A contact force in a quadratic-plus-quartic potential

(a) A particle on the line has H = −d²/dx² − (1/2)δ(x) + V with V = 2x⁴ − x²/2 (ħ²/2m = 1). Enclose its lowest energy E₀.
(b) As in (a), with H = −d²/dx² − δ(x) + V.

Bounds are rounded outwards (lower ones down, upper ones up). Gaps and percentages come from the rounded numbers as printed.

(a) The ground state is even, so work on x > 0. The energy is ∫(ψ′² + Vψ²) − (1/4)ψ(0)². Completing the square with any W gives ∫((ψ′ + Wψ)² + Uψ²), with U = V + W′ − W², plus a boundary term. The boundary term is (W(0) − 1/4)ψ(0)², so W(0) = 1/4 gives E₀ ≥ inf U.

For W = 1/4, U = 2x⁴ − x²/2 − 1/16, and
  U + 1/8 = 2x⁴ − x²/2 + 1/16 = (x² − 1/4)² + x⁴ ≥ 0
so E₀ ≥ −1/8 = −0.125.

With W = 1/4 + ax, inf U is largest near a = 0.862. For W = 1/4 + x, U = 2x⁴ − x²/2 + 1 − (x² + x/2 + 1/16), and
  U − 8/25 = 2x⁴ − 3x²/2 − x/2 + 247/400 = 2(x² − 9/20)² + (3/10)(x − 5/6)² + 1/240 ≥ 0
so E₀ ≥ 8/25 = 0.32.

With W = 1/4 + ax + bx², inf U is largest near a = 0.749 and b = 0.659. For W = 1/4 + 3x/4 + 7x²/12, U = 2x⁴ − x²/2 + 7x/6 + 3/4 − (49x⁴/144 + 7x³/8 + 41x²/48 + 3x/8 + 1/16), and
  U − 33/50 = x(x − 3/4)²(239x/144 + 155/96) + (103/768)(x − 9/20)² + x/240 + 7/20480 ≥ 0
so E₀ ≥ 33/50 = 0.66.

Upper bound. In this form of the energy a trial state needs no condition at 0. Take ψ = (1 + 5x/2)φ with φ = e^(−5x/2), so that ψ′/φ = −25x/4. Averaging over the normalized φ², ⟨xⁿ⁺¹⟩/⟨xⁿ⟩ = (n + 1)/5, so ⟨x⟩ = 1/5, ⟨x²⟩ = 2/25, ⟨x³⟩ = 6/125, ⟨x⁴⟩ = 24/625, ⟨x⁵⟩ = 24/625 and ⟨x⁶⟩ = 144/3125. Then
  norm = ⟨25x²/4 + 5x + 1⟩ = 1/2 + 1 + 1 = 5/2
  kinetic = ⟨625x²/16⟩ = 25/8
  potential = ⟨25x⁶/2 + 10x⁵ − 9x⁴/8 − 5x³/2 − x²/2⟩ = 72/125 + 48/125 − 27/625 − 3/25 − 1/25 = 473/625
Also ψ(0)²/∫φ² = 5, so E₀ ≤ (25/8 + 473/625 − 5/4)/(5/2) = 13159/12500 < 1.053.

So 0.660 ≤ E₀ ≤ 1.053, a gap of 43% of the height above the sum of min V and the bare contact level (0.915). Numerically (uncertified) E₀ ≈ 0.8214. On the same scale the lower bounds −0.125, 0.320 and 0.660 miss it by 103%, 55% and 18%, and the upper by 25%.

(b) The energy is ∫(ψ′² + Vψ²) − (1/2)ψ(0)². The boundary term is (W(0) − 1/2)ψ(0)², so W(0) = 1/2 gives E₀ ≥ inf U.

For W = 1/2, U = 2x⁴ − x²/2 − 1/4, and
  U + 9/32 = 2x⁴ − x²/2 + 1/32 = 2(x² − 1/8)² ≥ 0
so E₀ ≥ −9/32 > −0.282.

With W = 1/2 + ax, inf U is largest near a = 0.601. For W = 1/2 + x/2, U = 2x⁴ − x²/2 + 1/2 − (x²/4 + x/2 + 1/4), and
  U + 1/12 = 2x⁴ − 3x²/4 − x/2 + 1/3 = x(x − 1/2)²(2x + 2) + (3/4)(x − 2/3)² ≥ 0
so E₀ ≥ −1/12 > −0.084.

With W = 1/2 + ax + bx², inf U is largest near a = 0.522 and b = 0.710. For W = 1/2 + 8x/15 + 2x²/3, U = 2x⁴ − x²/2 + 4x/3 + 8/15 − (4x⁴/9 + 32x³/45 + 214x²/225 + 8x/15 + 1/4), and
  U − 1/4 = (x − 3/4)²(14x²/9 + 73x/45 + 1417/32040) + (841/13350)(x − 85/232)² ≥ 0
so E₀ ≥ 1/4 = 0.25.

Upper bound. Take ψ = (1 + 5x/2)φ with φ = e^(−5x/2), so that ψ′/φ = −25x/4. Averaging over the normalized φ², ⟨xⁿ⁺¹⟩/⟨xⁿ⟩ = (n + 1)/5, so ⟨x⟩ = 1/5, ⟨x²⟩ = 2/25, ⟨x³⟩ = 6/125, ⟨x⁴⟩ = 24/625, ⟨x⁵⟩ = 24/625 and ⟨x⁶⟩ = 144/3125. Then
  norm = ⟨25x²/4 + 5x + 1⟩ = 1/2 + 1 + 1 = 5/2
  kinetic = ⟨625x²/16⟩ = 25/8
  potential = ⟨25x⁶/2 + 10x⁵ − 9x⁴/8 − 5x³/2 − x²/2⟩ = 72/125 + 48/125 − 27/625 − 3/25 − 1/25 = 473/625
Also ψ(0)²/∫φ² = 5, so E₀ ≤ (25/8 + 473/625 − 5/2)/(5/2) = 6909/12500 < 0.553.

So 0.250 ≤ E₀ ≤ 0.553, a gap of 45% of the height above the sum of min V and the bare contact level (0.676). Numerically (uncertified) E₀ ≈ 0.3943. On the same scale the lower bounds −0.282, −0.084 and 0.250 miss it by 100%, 71% and 21%, and the upper by 23%.